A Delsarte–Yudin test of an eigenspace embedding of the block graph of a Steiner system S(2, 3, 27) as a ground state of 1/r² on S⁸⁹

N = 117 classical particles lie on the unit sphere in ℝ⁹⁰, and r is the chord between two. The energy E sums 1/r² over all 6786 pairs, and E₀ is its minimum. The candidate is the vertices of the block graph of a Steiner system S(2, 3, 27), which is distance-regular with intersection array {36, 20; 1, 9}, projected on the eigenspace −3 of its adjacency matrix and normalized.

Bounds are rounded outwards (lower ones down, upper ones up). Unlike other decimals, differences from a bound (also as percentages) use its printed value.

A vertex has 36, 80 others at graph distances 1, 2. The eigenvalue equation for the inner products t_i at distance i reads 36t₁ = −3, 1 + 15t₁ + 20t₂ = −3t₁, so they are −1/12, 1/40. Their squares sum to 13/10 over all vertices, which confirms the dimension 117/(13/10) = 90.

With t = x·y = 1 − r²/2, a pair has f(t) = 1/(2 − 2t). The zonal polynomials of S⁸⁹ are P₁ = t, P₂ = (90t² − 1)/89, P₃ = (92t³ − 3t)/89, … Decimals are calculated from unrounded values, and then rounded.
t | partners n | f | P₂ | P₃
−1/12 | 36 | 6/13 | −3/712 | 85/38448
1/40 | 80 | 20/39 | −151/14240 | −1177/1424000
So E/N = ½ Σ n f = 1124/39. The candidate's structure factors S_k = 1 + Σ n P_k are S₁ = 0, S₂ = 0, S₃ = 54119/53400, so it's a 2-design. Any configuration's S_k are sums of squares, and for h = Σ c_k P_k,
2E/N = 117c₀ − h(1) + Σ n (f − h) + Σ_(k≥1) c_k S_k.
A bound needs h ≤ f and c₁, c₂, … ≥ 0.

Interpolating f at its own −1/12, −1/12, 1/40, 1/40 gives Newton coefficients 6/13, 72/169, 960/2197, 12800/28561, and h = 389860/771147 + 0.514721 P₁ + (381632/771147) P₂ + (284800/656903) P₃. It proves E₀/N ≥ 28.6008, and misses the candidate by (c₃S₃)/2 ≈ 0.220.

In an ideal 2-design, the 116 partners would have Σt = −1, Σt² = 3/10. Radau quadrature puts them at −1 and the root of 1150t + 7, that is at −1, −0.0061, with weights 0.3, 115.7. Let h touch f nearby. The divided differences of f at −1, 0, 0 are
order 0: 1/4, 1/2, 1/2
order 1: 1/4, 1/2
order 2: 1/4
Newton's products expand as
t + 1 = 1 + P₁
(t + 1)t = 1/90 + P₁ + (89/90) P₂
So h = 181/360 + (1/2) P₁ + (89/360) P₂. The slack f − h = (1/4)(t + 1)t²/(1 − t) is nonnegative on [−1, 1). Hence E₀/N ≥ (117c₀ − h(1))/2 = (117 × 181/360 − 5/4)/2, and
28.7875 ≤ E₀/N ≤ 28.8206.

These bounds differ by 0.0331, which is 6.5% of the 0.513 saved over random positions. Of the slack, 80.1% comes from t = −1/12 and 19.9% from t = 1/40.

Lower degrees give 28.752 (degree 1, contacts at −0.009).